16 + 4 unequal charges on the sphere S³ with the Coulomb repulsion 1/r

20 classical particles lie on the unit sphere in ℝ⁴: 16 of kind A with charge q = 1 and 4 of kind B with charge q = 3. A pair at chord distance r has the energy qq′ times 1/r. Enclose the lowest total energy E₀.

Bounds are rounded outwards (lower ones down, upper ones up). Unless stated otherwise, gaps come from the printed bounds.

With t = x·y = 1 − r²/2, two unit charges have f(t) = 1/(2 − 2t)^(1/2). The zonal polynomials of S³ are P₁ = t, P₂ = (4t² − 1)/3, P₃ = 2t³ − t, P₄ = (16t⁴ − 12t² + 1)/5, … By the addition theorem, Σ_ij z_i z_j P_k(t_ij) ≥ 0 for any weights z.

First take z = q. Then any h = Σ c_k P_k ≤ f with c₁, c₂, … ≥ 0 gives E₀ ≥ [784c₀ − 52h(1)]/2, as Σq = 28 and Σq² = 52. That is the Delsarte–Yudin problem for M = 196/13 ≈ 15.077 equal particles. If their low multipoles vanished, a particle's partners would have Σ t^j = M⟨t^j⟩ − 1, with the uniform average ⟨t^j⟩, that is −1, 2.7692, −1, 0.8846, −1, … The best h of degree m touches f at the nodes t of their Gauss or Radau rule, with weights w, and proves 26 Σ w f. The table uses the unrounded t and w.
m | t (w) | f(t) | lower bound
1 | −0.071 (14.08) | 0.6833 | 250.0
2 | −1 (2.56), 0.135 (11.52) | 0.5000, 0.7604 | 260.98
3 | −0.594 (5.81), 0.296 (8.27) | 0.5602, 0.8426 | 265.75
4 | −1 (0.32), −0.540 (5.8), 0.308 (7.96) | 0.5000, 0.5697, 0.8503 | 265.97

A single h touches f at the same t for all pairs, whatever their charges. Instead give pairs of the kinds a and b their own h_ab = c_ab + Σ G_k[a, b] P_k ≤ f. If the matrices G_k are positive semidefinite, each multipole term T_k = ½ Σ_ij q_i q_j G_k[a_i, a_j] P_k(t_ij) is nonnegative, and E is a constant plus Σ_pairs qq′(f − h_ab) + Σ T_k. A certificate of degree 4, checked in interval arithmetic, is
h_AA = 0.80074 + 0.5172 P₁ + 0.3386 P₂ + 0.1864 P₃ + 0.0641 P₄
h_AB = 0.7845 + 0.4573 P₁ + 0.2484 P₂ + 0.097 P₃ + 0.0156 P₄
h_BB = 0.76711 + 0.4044 P₁ + 0.1823 P₂ + 0.0505 P₃ + 0.0038 P₄
The G_k pass an exact positivity test, with determinants 3.2×10⁻⁵, 2.4×10⁻⁵, 4.2×10⁻⁶, 2.2×10⁻⁷. The constant is qq′c_ab for each pair, less ½q² Σ_k G_k[a, a] for each particle:
E₀ ≥ 120 × 0.80074 + 192 × 0.7845 + 54 × 0.76711 − 8 × 1.1063 − 18 × 0.641 = 267.74834.

Semidefinite programs give the best certificates. The middle columns are the dual optimum's nearest shell with at least 0.05 partners, as t (partners), and are uncertified.
degree | A around A | A around B | B around B | lower bound | seconds
1 | −0.007 (15) | −0.084 (16) | −0.167 (3) | 250.3 | 0.09
2 | 0.235 (12.7) | 0.112 (12.16) | −0.029 (3) | 261.51 | 0.1
4 | 0.514 (6.37) | 0.263 (10.23) | 0.005 (2.07) | 267.762 | 0.2
5 | 0.515 (6.51) | 0.302 (8.15) | 0.037 (2.59) | 268.052 | 0.2
9 | 0.515 (6.41) | 0.3 (8.42) | 0.058 (2.29) | 268.070 | 0.5
16 | 0.515 (6.4) | 0.3 (8.42) | 0.058 (2.29) | 268.070 | 0.8

The best of 800 numerical descents has its nearest pairs in these ranges (up to four in a row).
pairs | t (partners) | energy of all such pairs
A around A | 0.6 to 0.4 (6), 0.16 (0.25), 0.08 to 0.03 (0.63), −0.03 to −0.04 (0.75) | 94.232
A around B | 0.38 to 0.26 (7.5), 0.05 (1), −0.29 (0.5), −0.36 to −0.38 (1.5) | 137.045
B around B | 0.16 (0.5), −0.02 (2), −0.66 (0.5) | 37.043
So 268.070 ≤ E₀ ≤ 268.320. Relative to the correlation energy (the 42.35 saved over random positions), the gap is 5.5% with a single h of degree 4, and with matrices 43% at degree 1, 16% at 2, 1.3% at 4, 0.63% at 5, 0.59% at 9 and 0.59% at 16.

From unrounded values, the last gap comes from f − h on AB pairs (26%), T₅ (20%), f − h on AA pairs (20%), T₆ (11%) and other terms, each no larger (23% in all). In the degree-16 certificate, the top eigenvectors of G₁, G₂, …, times the charges, weight a B 2.6, 2.08, 1.36, 0.43, −0.73 times as much as an A, against the charge ratio 3.